12 repelling beads joined by 13 springs

Classical beads a to l move in three dimensions. Each of the springs ab, bc, bi, bk, cd, de, ef, fg, fj, fl, gh, hi, jk has the energy r²/2, and each of the 66 pairs of beads adds 1/r³, r being their distance. Springs can cross. Enclose the lowest energy E₀.

Bounds are rounded outwards (lower ones down, upper ones up), the best c down, and energies in other dimensions up. Gaps come from the printed bounds.

For any w > 0, 1/r³ ≥ m(w) − wr²/2 with m = (5/2)(w/3)^(3/5), and equality at w = 3/r⁵. Giving each pair a weight w leaves Σ m(w) plus a quadratic form in the positions, with the matrix Ω = L − L(w), where L is the springs' graph Laplacian and L(w) that of the weights. So Ω ⪰ 0 proves E₀ ≥ Σ m(w).

Equal weights. The degrees are 1, 4, 2, 2, 2, 4, 2, 2, 2, 2, 2, 1, and det(λ − L) = λ(λ − 1)(λ − 2)(λ − 3)(λ² − 4λ + 2)(λ² − 6λ + 4)(λ⁴ − 10λ³ + 31λ² − 34λ + 10). Its lowest nonzero root, 0.4592, must cover the eigenvalue 12w of L(w), so w = 0.03826 (rounded down) and E₀ ≥ 12.04.

Paths. There are 13, 20, 23, 9, 1 pairs at graph distances D = 1, 2, 3, 4, 5. Try w = c/D⁵. By Cauchy–Schwarz a pair's r² is at most D times the sum of r² along a shortest path, so it loads each spring there by c/D⁴, shared equally among such paths. The loads, divided by c, are
bc bi ef fg: 1 + 4/16 + 6/81 + (5/2)/256 = 1.3338
bk fj: 1 + 4/16 + 6/81 + 2/256 + 1/625 = 1.3335
ab fl: 1 + 3/16 + 3/81 + 3/256 + 1/625 = 1.2379
jk: 1 + 2/16 + 7/81 + 2/256 + 1/625 = 1.2208
cd de gh hi: 1 + 2/16 + 5/81 + (7/2)/256 = 1.2004
Loads up to 1 keep Ω ⪰ 0, so c ≈ 0.7497. The unrounded c gives m ≈ 1.0879, 0.1360, 0.0403, 0.0170, 0.0087 and E₀ ≥ 17.95. Testing Ω directly allows c = 0.828, for 19.05.

Free weights. E is convex in the Gram matrix of the beads, so its minimum in 11 dimensions is easy to find, and its unrounded distances give the best w, here rounded down.
pairs | D | r | w | m
ab fl | 1 | 1.328 | 0.725 | 1.0663
bc bi ef fg | 1 | 1.383 | 0.592 | 0.9442
bk fj | 1 | 1.382 | 0.594 | 0.9461
cd de gh hi | 1 | 1.321 | 0.745 | 1.0838
jk | 1 | 1.328 | 0.725 | 1.0663
ac ai el gl | 2 | 2.242 | 0.0529 | 0.2217
ak jl | 2 | 2.286 | 0.048 | 0.2091
bd bh df fh | 2 | 2.482 | 0.0318 | 0.1634
bj fk | 2 | 2.439 | 0.0347 | 0.1721
ce gi | 2 | 2.328 | 0.0438 | 0.1979
ci eg | 2 | 2.281 | 0.0485 | 0.2104
ck ej gj ik | 2 | 2.173 | 0.0618 | 0.2434
ad ah dl hl | 3 | 3.532 | 0.00545 | 0.0567
aj kl | 3 | 3.564 | 0.00521 | 0.0552
be bg cf fi | 3 | 2.999 | 0.0123 | 0.0924
bf | 3 | 3.042 | 0.0115 | 0.0887
ch dg di eh | 3 | 3.065 | 0.011 | 0.0864
cj ek gk ij | 3 | 2.796 | 0.0175 | 0.1142
dj dk hj hk | 3 | 2.770 | 0.0184 | 0.1176
ae ag cl il | 4 | 4.258 | 0.00214 | 0.0324
af bl | 4 | 4.345 | 0.00193 | 0.0304
cg ei | 4 | 3.260 | 0.00815 | 0.0722
dh | 4 | 3.353 | 0.00708 | 0.0663
al | 5 | 5.627 | 0.000531 | 0.0140
Ω has the diagonal 0.098, 1.361, 0.405, 0.37, 0.405, 1.361, 0.405, 0.37, 0.405, 0.398, 0.398, 0.098, and exact elimination finds only the positive pivots 0.1, 0.592, 0.262, 0.151, 0.100, 0.148, 0.188, 0.06, 0.003, 0.05, 0.0008. So E₀ ≥ 19.779. Weights of 14 digits (0.01 s) give 19.791572, and with the best of 150 descents in 3D,
19.791572 ≤ E₀ ≤ 19.791573.

Relative to the upper bound, the gap is 39% with equal weights, 9.3% with paths, 3.7% with the best c and under 0.0001% with free weights. The relaxed optimum spans 3 dimensions (numerically), with Σx² = 26.8, 10.8, 6.20 along its principal axes. The best energies found in 1D (54.0998) and in 2D (20.8228) obey the same bound.